One electron on the bare nuclei of C₄H₉NO (SMILES CNCCC=O)

The 15 nuclei of C₄H₉NO are fixed by this idealized Z-matrix, in bohr and degrees:
C1
N2 C1 2.75
C3 N2 2.75 C1 111
C4 C3 2.9 N2 110 C1 175
C5 C4 2.85 C3 112 N2 180
O6 C5 2.3 C4 125 C3 −5
H7 C1 2.05 N2 112 C3 60
H8 C1 2.05 N2 109 C3 180
H9 C1 2.05 N2 111 C3 −60
H10 N2 1.95 C1 109 H7 −60
H11 C3 2.05 N2 110 C1 55
H12 C3 2.05 N2 110 C1 −60
H13 C4 2.05 C3 111 N2 60
H14 C4 2.05 C3 111 N2 −60
H15 C5 2.1 C4 115 C3 175
One nonrelativistic electron in ℝ³ has H = −½Δ − Σ Zᵢ/rᵢ in atomic units. We enclose the deepest levels of this ion, C₄H₉NO⁴⁷⁺.

Bounds are rounded outwards (lower ones down, upper ones up). Percentages come from the printed numbers.

Near a nucleus Z, the other 14 attract by Φ + U₁ + U₂ + …, where the multipole Uₗ has the angular mean square (Mₗrˡ)²/(2l+1), so M₁ is the field. Its 1s level should be near e = −Z²/2 − Φ. Distances are shown rounded, but all sums use them unrounded.
C1: Φ = 7/2.75 + 6/4.53 + 6/7.09 + 6/9.30 + 8/9.65 + 3×1/2.05 + 1/3.85 + 1/4.93 + 1/5.004 + 1/7.74 + 1/7.64 + 1/11.1 ≈ 8.665, so e ≈ −26.665. The fields, 0.93 from N2, 0.29 from C3, 0.24 from H7, 0.24 from H8 and 10 more, combine to M₁ = 1.34; M₂ = 0.309 and M₃ = 0.226.
N2: Φ = 2×6/2.75 + 6/4.63 + 6/7.17 + 8/8.04 + 1/3.999 + 1/3.93 + 1/3.98 + 1/1.95 + 2×1/3.95 + 2×1/5.13 + 1/8.80 ≈ 9.770, so e ≈ −34.270. The fields, 0.79 from C1, 0.79 from C3, 0.28 from C4, 0.26 from H10 and 10 more, combine to M₁ = 1.13; M₂ = 0.390 and M₃ = 0.225.
C3: Φ = 6/4.53 + 7/2.75 + 6/2.9 + 6/4.77 + 8/5.32 + 1/5.06 + 1/6.30 + 1/5.03 + 1/3.85 + 2×1/2.05 + 2×1/4.11 + 1/6.66 ≈ 11.128, so e ≈ −29.128. The fields, 0.93 from N2, 0.71 from C4, 0.29 from C1, 0.28 from O6 and 10 more, combine to M₁ = 0.663; M₂ = 0.393 and M₃ = 0.239.
C4: Φ = 6/7.09 + 7/4.63 + 6/2.9 + 6/2.85 + 8/4.58 + 1/7.79 + 1/8.55 + 1/7.66 + 1/5.07 + 1/4.06 + 1/4.15 + 2×1/2.05 + 1/4.19 ≈ 10.555, so e ≈ −28.555. The fields, 0.74 from C5, 0.71 from C3, 0.38 from O6, 0.33 from N2 and 10 more, combine to M₁ = 1.02; M₂ = 0.294 and M₃ = 0.230.
C5: Φ = 6/9.30 + 7/7.17 + 6/4.77 + 6/2.85 + 8/2.3 + 1/9.67 + 1/11.0 + 1/9.56 + 1/7.69 + 1/5.19 + 1/5.27 + 2×1/3.98 + 1/2.1 ≈ 10.254, so e ≈ −28.254. The fields, 1.5 from O6, 0.74 from C4, 0.26 from C3, 0.23 from H15 and 10 more, combine to M₁ = 1.36; M₂ = 0.695 and M₃ = 0.363.
O6: Φ = 6/9.65 + 7/8.04 + 6/5.32 + 6/4.58 + 6/2.3 + 2×1/9.67 + 1/11.6 + 1/8.74 + 1/5.26 + 1/5.18 + 1/5.80 + 1/5.89 + 1/3.81 ≈ 7.936, so e ≈ −39.936. The fields, 1.1 from C5, 0.29 from C4, 0.21 from C3, 0.11 from N2 and 10 more, combine to M₁ = 1.79; M₂ = 0.542 and M₃ = 0.217.

Cutting space into disjoint balls and their exterior, with Neumann conditions, lowers every level. For a nucleus alone in a ball of radius d, the slopes of hydrogen's regular s and p solutions at Zd give floors, in units of Z²: O (d = 1) has its first two levels above −0.501×64 and −0.159×64; N (d = 0.8) has its first two levels above −0.503×49 and −0.181×49; C (d = 0.9) has its first two levels above −0.504×36 and −0.183×36; H (d = 0.6) has no level under −2.557. In C3's ball the others attract by at most Σ Z/(distance − 0.9) ≈ 6/3.63 + 7/1.85 + 6/2 + 6/3.87 + 8/4.42 + 1/4.16 + 1/5.40 + 1/4.13 + 1/2.95 + 2×1/1.15 + 2×1/3.21 + 1/5.76, which rounds up to 15.4. The exterior's potential is harmonic, so it is lowest on some ball's surface. For each ball, here are that attraction, the floors under its first two levels, and the floor under the potential on its surface.
ball | others | first | second | surface
C1 | 11.9 | −30.1 | −18.5 | −18.6
N2 | 12.9 | −37.6 | −21.8 | −21.7
C3 | 15.4 | −33.6 | −22.0 | −22.1
C4 | 14.5 | −32.7 | −21.1 | −21.2
C5 | 14.6 | −32.8 | −21.2 | −21.3
O6 | 11.1 | −43.2 | −21.3 | −19.1
H11 (the worst H) | 14.2 | −16.8 | – | −15.9
So at most 6 levels lie under ρ = −22.1, set by C3's surface, and the ground energy is at least −43.2, against −1152 for the united atom.

With that count, Temple's lower bound lies about σ²/(−22.1 − e) under the energy of a trial function with variance σ². A plain 1s has σ² ≈ M₁²/Z² + 9M₂²/2Z⁴ + 45M₃²/Z⁶. The factor 1 + Σ Uₗ(1/(lZ²) + r/((l+1)Z)), over l ≤ L, cancels those multipoles and gains about 9M₁²/4Z⁴ + 15M₂²/2Z⁶ + 525M₃²/8Z⁸.
C1: σ² ≈ 1.34²/36 + 0.309²/288 + 0.226²/1037 ≈ 0.050, and with every remainder bounded it is at most 0.051, costing 0.051/4.57 = 0.011. Polarizing gains 0.0031 + 1.5×10⁻⁵ + 2.0×10⁻⁶, and leaves σ² ≤ 0.00074, 0.00018, 0.00011 for L = 1, 2, 3.
N2: σ² ≈ 1.13²/49 + 0.390²/534 + 0.225²/2614 ≈ 0.026, and with every remainder bounded it is at most 0.027, costing 0.027/12.2 = 0.0022. Polarizing gains 0.0012 + 9.7×10⁻⁶ + 5.8×10⁻⁷, and leaves σ² ≤ 0.00033, 3.8×10⁻⁵, 1.4×10⁻⁵ for L = 1, 2, 3.
C3: σ² ≈ 0.663²/36 + 0.393²/288 + 0.239²/1037 ≈ 0.013, and with every remainder bounded it is at most 0.013, costing 0.013/7.03 = 0.0018. Polarizing gains 0.00076 + 2.5×10⁻⁵ + 2.2×10⁻⁶, and leaves σ² ≤ 0.00065, 8.8×10⁻⁵, 1.5×10⁻⁵ for L = 1, 2, 3.
C4: σ² ≈ 1.02²/36 + 0.294²/288 + 0.230²/1037 ≈ 0.029, and with every remainder bounded it is at most 0.030, costing 0.030/6.46 = 0.0046. Polarizing gains 0.0018 + 1.4×10⁻⁵ + 2.1×10⁻⁶, and leaves σ² ≤ 0.00042, 0.00011, 3.9×10⁻⁵ for L = 1, 2, 3.
C5: σ² ≈ 1.36²/36 + 0.695²/288 + 0.363²/1037 ≈ 0.053, and with every remainder bounded it is at most 0.054, costing 0.054/6.15 = 0.0088. Polarizing gains 0.0032 + 7.8×10⁻⁵ + 5.1×10⁻⁶, and leaves σ² ≤ 0.0022, 0.00032, 0.00014 for L = 1, 2, 3.
O6: σ² ≈ 1.79²/64 + 0.542²/910 + 0.217²/5825 ≈ 0.050, and with every remainder bounded it is at most 0.051, costing 0.051/17.8 = 0.0029. Polarizing gains 0.0018 + 8.4×10⁻⁶ + 1.8×10⁻⁷, and leaves σ² ≤ 0.00047, 3.7×10⁻⁵, 2.6×10⁻⁵ for L = 1, 2, 3.

Lehmann's method treats the 6 functions together: if (H−λ)(H−ρ) is negative on the span of m of them, m levels lie between λ and ρ. Terms between sites are bounded by Cauchy–Schwarz. This and Ritz's upper bounds take 1.0 s of interval arithmetic. The table has each level's enclosure without polarization, its widths before rounding as L grows, and the best enclosure.
level | near | L=0 | widths at L=1, 2, 3 | best | width/Φ
1 | O6 | [−39.9392, −39.9362] | 3×10⁻⁵, 2×10⁻⁶, 1×10⁻⁶ | [−39.938055, −39.938053] | 3×10⁻⁵%
2 | N2 | [−34.2726, −34.2703] | 3×10⁻⁵, 3×10⁻⁶, 1×10⁻⁶ | [−34.271538, −34.271536] | 2×10⁻⁵%
3 | C3 | [−29.1296, −29.1277] | 9×10⁻⁵, 1×10⁻⁵, 3×10⁻⁶ | [−29.128508, −29.128504] | 4×10⁻⁵%
4 | C4 | [−28.5600, −28.5553] | 7×10⁻⁵, 2×10⁻⁵, 7×10⁻⁶ | [−28.557162, −28.557154] | 8×10⁻⁵%
5 | C5 | [−28.2631, −28.2543] | 0.0003, 5×10⁻⁵, 2×10⁻⁵ | [−28.25765, −28.25762] | 0.0003%
6 | C1 | [−26.677, −26.665] | 0.0002, 4×10⁻⁵, 2×10⁻⁵ | [−26.66857, −26.66854] | 0.0003%

The C levels spread over at least 2.45, from C3 up to C1. To more digits C5's e is in [−28.2543117, −28.2543116], so level 5 lies between 0.00330 and 0.00334 below it. The balls' −43.2 was 8.2% too low.